Local energies for two bosons and an impurity on a pentagon

The bonds ⟨ij⟩ are 1–2, 1–5, 2–3, 3–4, 4–5. Two bosons hop with amplitude −t and an impurity with −t′. Two bosons on one site have energy U, and each boson on the impurity's site adds V. Enclose the lowest eigenvalue E₀ for
  (a) t = 1; t′ = 2; U = 12; V = −1
  (b) t = 1; t′ = 2; U = 4; V = 1

Bounds are rounded outwards (lower ones down, upper ones up). Percentages come from the rounded numbers as printed.

(a) Let ψ depend on the particles' sites, in the order named. No off-diagonal element is positive, so by Perron–Frobenius some ground state is nonnegative and has every symmetry. Up to the site permutations (1 2 3 4 5) and (1 2)(3 5), and exchanging the bosons, the amplitudes (with their weights) are ψ₁ on [1,1,1] (5), ψ₂ on [1,1,2] (10), ψ₃ on [1,1,3] (10), ψ₄ on [1,2,1] (20), ψ₅ on [1,2,3] (20), ψ₆ on [1,2,4] (10), ψ₇ on [1,3,1] (20), ψ₈ on [1,3,2] (10), ψ₉ on [1,3,4] (20). The weight w counts the configurations that share an amplitude. H is symmetric for the squared norm Σ wψ², and ⟨H⟩ = Σ wψ(Hψ)/Σ wψ². On the amplitudes, H acts as
  (Hψ)₁ = 10ψ₁ − 4ψ₂ − 4ψ₄
  (Hψ)₂ = −2ψ₁ + 12ψ₂ − 2ψ₃ − 2ψ₄ − 2ψ₅
  (Hψ)₃ = −2ψ₂ + 10ψ₃ − 2ψ₅ − 2ψ₆
  (Hψ)₄ = −ψ₁ − ψ₂ − 3ψ₄ − 2ψ₅ − ψ₇ − ψ₈
  (Hψ)₅ = −ψ₂ − ψ₃ − 2ψ₄ − 2ψ₆ − ψ₇ − ψ₉
  (Hψ)₆ = −2ψ₃ − 4ψ₅ − 2ψ₉
  (Hψ)₇ = −ψ₄ − ψ₅ − 2ψ₇ − 2ψ₈ − 3ψ₉
  (Hψ)₈ = −2ψ₄ − 4ψ₇ − 2ψ₉
  (Hψ)₉ = −ψ₅ − ψ₆ − 3ψ₇ − ψ₈ − 2ψ₉
The row sums are 2, 4, 4, −9, −8, −8, −9, −8, −8, so E₀ ≥ −9 (Gershgorin).

For any positive ψ, the lowest level is a weighted average of the entry-by-entry ratios Hψ/ψ, as the overlap of ψ with that nonnegative ground state shows. So the least ratio is a lower bound (Barta), while ⟨H⟩ is an upper bound. ψ = (2, 2, 2, 5, 4, 4, 6, 6, 5) gives Hψ = (−8, −2, 0, −39, −33, −30, −48, −44, −42), with ratios of about −4, −1, 0, −7.8, −8.25, −7.5, −8, −7.33, −8.4. The least gives E₀ ≥ −42/5 = −8.4, and ⟨H⟩ = (−80 − 40 − 3900 − 2640 − 1200 − 5760 − 2640 − 4200)/(20 + 40 + 40 + 500 + 320 + 160 + 720 + 360 + 500) = −1023/133 ≤ −7.6917.

ψ = (4, 4, 3, 13, 11, 11, 17, 16, 15) gives Hψ = (−28, −14, −22, −102, −87, −80, −135, −124, −119), with ratios of about −7, −3.5, −7.33, −7.85, −7.91, −7.27, −7.94, −7.75, −7.93. The least gives E₀ ≥ −135/17 ≥ −7.9412, and ⟨H⟩ = (−560 − 560 − 660 − 26520 − 19140 − 8800 − 45900 − 19840 − 35700)/(80 + 160 + 90 + 3380 + 2420 + 1210 + 5780 + 2560 + 4500) = −7884/1009 ≤ −7.8136.

Hence −7.9412 ≤ E₀ ≤ −7.8136, a gap of 1.9% of the trial energy's depth below the best unsymmetrized configuration (at −1). Numerically (uncertified) E₀ ≈ −7.8267, so the lower bound has 90% of the slack.

(b) Now
  (Hψ)₁ = 6ψ₁ − 4ψ₂ − 4ψ₄
  (Hψ)₂ = −2ψ₁ + 4ψ₂ − 2ψ₃ − 2ψ₄ − 2ψ₅
  (Hψ)₃ = −2ψ₂ + 2ψ₃ − 2ψ₅ − 2ψ₆
  (Hψ)₄ = −ψ₁ − ψ₂ − ψ₄ − 2ψ₅ − ψ₇ − ψ₈
  (Hψ)₅ = −ψ₂ − ψ₃ − 2ψ₄ − 2ψ₆ − ψ₇ − ψ₉
  (Hψ)₆ = −2ψ₃ − 4ψ₅ − 2ψ₉
  (Hψ)₇ = −ψ₄ − ψ₅ − 2ψ₈ − 3ψ₉
  (Hψ)₈ = −2ψ₄ − 4ψ₇ − 2ψ₉
  (Hψ)₉ = −ψ₅ − ψ₆ − 3ψ₇ − ψ₈ − 2ψ₉
The row sums are −2, −4, −4, −7, −8, −8, −7, −8, −8, so E₀ ≥ −8.

ψ = (5, 6, 7, 10, 12, 13, 13, 14, 15) gives Hψ = (−34, −44, −48, −72, −87, −92, −95, −102, −108), with ratios of about −6.8, −7.33, −6.86, −7.2, −7.25, −7.08, −7.31, −7.29, −7.2. The least gives E₀ ≥ −22/3 ≥ −7.3334, and ⟨H⟩ = (−850 − 2640 − 3360 − 14400 − 20880 − 11960 − 24700 − 14280 − 32400)/(125 + 360 + 490 + 2000 + 2880 + 1690 + 3380 + 1960 + 4500) ≤ −7.2171.

ψ = (28, 34, 38, 57, 68, 72, 76, 82, 86) gives Hψ = (−196, −246, −272, −413, −492, −520, −547, −590, −622), with ratios of about −7, −7.24, −7.16, −7.25, −7.24, −7.22, −7.20, −7.20, −7.23. The least gives E₀ ≥ −413/57 ≥ −7.2457, and ⟨H⟩ = (−27440 − 83640 − 103360 − 470820 − 669120 − 374400 − 831440 − 483800 − 1069840)/(3920 + 11560 + 14440 + 64980 + 92480 + 51840 + 115520 + 67240 + 147920) ≤ −7.2185.

Hence −7.2457 ≤ E₀ ≤ −7.2185, a gap of 0.38% of the trial energy's depth below the best unsymmetrized configuration (at 0). Numerically E₀ ≈ −7.2186, so the lower bound has over 99% of the slack.